Ground-state bootstrap of a Fermi–Pasta–Ulam–Tsingou chain with fixed ends

On the whole of ℝ², with ħ = 1, H = ½(p_x² + p_y²) + V and
  V = −[x² + (y − x)² + y²] + [x³ + (y − x)³ − y³] + [x⁴ + (y − x)⁴ + y⁴].
Bound the ground energy E₀ on both sides.

Bounds, including derived ones, are rounded outwards (lower ones down, upper ones up). Widths, growth factors and percentages come from the printed numbers, and keep two significant digits.

Expanded, V = 2x⁴ − 4x³y + 6x²y² − 4xy³ + 2y⁴ + 3x²y − 3xy² − 2x² + 2xy − 2y². The ground state is invariant under (x, y) → (−y, −x). The partial derivatives of V are
  V_x = 8x³ − 12x²y + 12xy² − 4y³ + 6xy − 3y² − 4x + 2y
  V_y = −4x³ + 12x²y − 12xy² + 8y³ + 3x² − 6xy + 2x − 4y
Stationarity, ⟨[H, O]⟩ = 0, gives
  O = xp_x: ⟨p_x²⟩ = 8⟨x⁴⟩ − 12⟨x³y⟩ + 12⟨x²y²⟩ − 4⟨xy³⟩ + 6⟨x²y⟩ − 3⟨xy²⟩ − 4⟨x²⟩ + 2⟨xy⟩
  O = p_x: 8⟨x³⟩ − 12⟨x²y⟩ + 12⟨xy²⟩ − 4⟨y³⟩ + 6⟨xy⟩ − 3⟨y²⟩ − 4⟨x⟩ + 2⟨y⟩ = 0
So E₀ = ⟨ε⟩, with ε = 6x⁴ − 12x³y + 18x²y² − 12xy³ + 6y⁴ + 7.5x²y − 7.5xy² − 4x² + 4xy − 4y².

Every state has ⟨O†O⟩ ≥ 0, and the ground state also has ⟨O†[H, O]⟩ ≥ 0, as O cannot lower its energy. For O = ∂_x + W, with a polynomial W, these are ⟨P⟩ ≥ 0 and ⟨N⟩ ≥ 0, where
  P = xV_x + W² − W_x, N = ½V_xx − 2WV_x + 0.5|∇W|², and likewise in the other variables.

From below:
  O = ∂_x − 0.2 + 1.4x − 0.4y + 0.5x² + 0.8xy − 0.5y²: P₁ = 8.25x⁴ − 11.2x³y + 12.14x²y² − 4.8xy³ + 0.25y⁴ + 1.4x³ + 7.84x²y − 5.04xy² + 0.4y³ − 2.24x² + 0.56xy + 0.36y² − 1.56x − 0.64y − 1.36
  O = ∂_y + 0.2 − 0.4x + 1.4y + 0.5x² − 0.8xy − 0.5y²: P₂ = 0.25x⁴ − 4.8x³y + 12.14x²y² − 11.2xy³ + 8.25y⁴ − 0.4x³ + 5.04x²y − 7.84xy² − 1.4y³ + 0.36x² + 0.56xy − 2.24y² + 0.64x + 1.56y − 1.36
  ε − 0.5P₁ − 0.5P₂ = 1.75x⁴ − 4x³y + 5.86x²y² − 4xy³ + 1.75y⁴ − 0.5x³ + 1.06x²y − 1.06xy² + 0.5y³ − 3.06x² + 3.44xy − 3.06y² + 0.46x − 0.46y + 1.36
This equals −0.06 + vᵀGv, where the positive pivots of G's Gaussian elimination show that it is a sum of squares:
  v = (y², xy, x², y, x, 1), G = [1.75, −2, 1.741, 0.25, −0.2531, −1.554; −2, 2.378, −2, −0.2769, 0.2769, 1.762; 1.741, −2, 1.75, 0.2531, −0.25, −1.554; 0.25, −0.2769, 0.2531, 0.048, −0.042, −0.23; −0.2531, 0.2769, −0.25, −0.042, 0.048, 0.23; −1.554, 1.762, −1.554, −0.23, 0.23, 1.42], pivots ≈ 1.8, 0.092, 0.017, 0.0097, 0.0074, 0.031
Hence E₀ ≥ −0.06.

From above:
  O = ∂_x + 3.3x − 0.2y: N₃ = −52.8x⁴ + 82.4x³y − 84x²y² + 31.2xy³ − 1.6y⁴ − 39.6x²y + 22.2xy² − 1.2y³ + 38.4x² − 26.8xy + 6.8y² + 3y + 3.465
  O = ∂_y − 0.2x + 3.3y: N₄ = −1.6x⁴ + 31.2x³y − 84x²y² + 82.4xy³ − 52.8y⁴ + 1.2x³ − 22.2x²y + 39.6xy² + 6.8x² − 26.8xy + 38.4y² − 3x + 3.465
  −ε − 0.13N₃ − 0.13N₄ − 0.05V_x + 0.05V_y = 1.072x⁴ − 2.768x³y + 3.84x²y² − 2.768xy³ + 1.072y⁴ − 0.756x³ + 1.734x²y − 1.734xy² + 0.756y³ − 1.726x² + 2.368xy − 1.726y² + 0.69x − 0.69y − 0.9009
This equals −1.8 + vᵀGv:
  v = (y², xy, x², y, x, 1), G = [1.072, −1.384, 0.95, 0.378, −0.36, −0.94; −1.384, 1.94, −1.384, −0.507, 0.51, 1.3; 0.95, −1.384, 1.072, 0.357, −0.378, −0.94; 0.378, −0.507, 0.357, 0.154, −0.116, −0.345; −0.36, 0.51, −0.378, −0.116, 0.154, 0.345; −0.94, 1.3, −0.94, −0.345, 0.345, 0.8991], pivots ≈ 1.1, 0.15, 0.068, 0.018, 0.0016, 0.017
Hence E₀ ≤ 1.8.

Give weight 1 to x and y and weight 2 to each momentum. Both conditions, for all O up to a total weight, and stationarity, for products of two such O, form a semidefinite program in the moments. Its least and greatest ⟨H⟩ bound E₀, and its duals are checked exactly. The width between the bounds is relative to the zero-point energy, E₀ − min V ≈ 1.97.

constraints | free moments | lower | upper | width | seconds
⟨V⟩ with position moments only | 8 | −1.1663 | none | — | 0.02
weight 2, without ⟨O†[H, O]⟩ ≥ 0 | 7 | 0.006 | none | — | 0.02
weight 2 (8 operators) | 9 | 0.006 | 1.52 | 0.77 | 0.05
weight 3 (16 operators) | 19 | 0.766 | 1.10 | 0.17 | 0.08
weight 4 (30 operators) | 29 | 0.79852 | 0.816 | 0.0089 | 0.2
weight 5 (50 operators) | 47 | 0.7988355 | 0.79895 | 5.8×10⁻⁵ | 0.9
weight 6 (80 operators) | 64 | 0.79883767 | 0.79883825 | 2.9×10⁻⁷ | 3

Trial states give E₀ ≤ 0.99 (Hartree product) and E₀ ≤ 0.79883771 (44 oscillator states a variable). The bootstrap's upper bound passes the first at weight 4.

With constraints left out at weight 5, each bound's distance from the opposite end of the best interval, [0.79883767, 0.79883771], grows by the factor in brackets:

restriction | lower | upper
momenta appear in no product | 0.764 (×16000) | 1.32 (×4600)
no product of two momenta | 0.79850 (×150) | 0.8056 (×60)
no O above weight 2 mixes variables | 0.754 (×20000) | 1.00 (×1800)
⟨O†O⟩ only without momenta | 0.7977 (×510) | 0.812 (×120)
⟨O†O⟩ only to weight 4 | 0.798799 (×18) | 0.8036 (×42)

The same constraints bound other means. The further columns are uncertified.

mean of | certified at weight 5 | a loose optimum at weight 2, without ⟨O†[H, O]⟩ ≥ 0 | Hartree product state
x | [0.04981, 0.04987] | 0.043 | 0.12
x² | [0.34213, 0.34217] | 0.53 | 0.26
xy | [0.11013, 0.11018] | 0.16 | −0.014
x⁴ | [0.30466, 0.30471] | 0.45 | 0.18
p_x² | [0.94345, 0.94355] | 0.70 | 1.05

The covariance of x and y is in [0.11261, 0.11267], so they are correlated. O = x + y − 0.15x² + 0.15y² − 0.08x³ − 0.05x²y − 0.05xy² − 0.08y³ has zero mean, ⟨O[H, O]⟩ ≤ 0.8081 and ⟨O²⟩ ≥ 0.7619, so E₁ − E₀ ≤ 1.061 (diagonalization gives 1.055). A Gaussian with variances 0.24 and 0.24, centred at (0.09, −0.09), gives E₀ ≤ 1.054, above the best upper bound by 13% of the zero-point energy.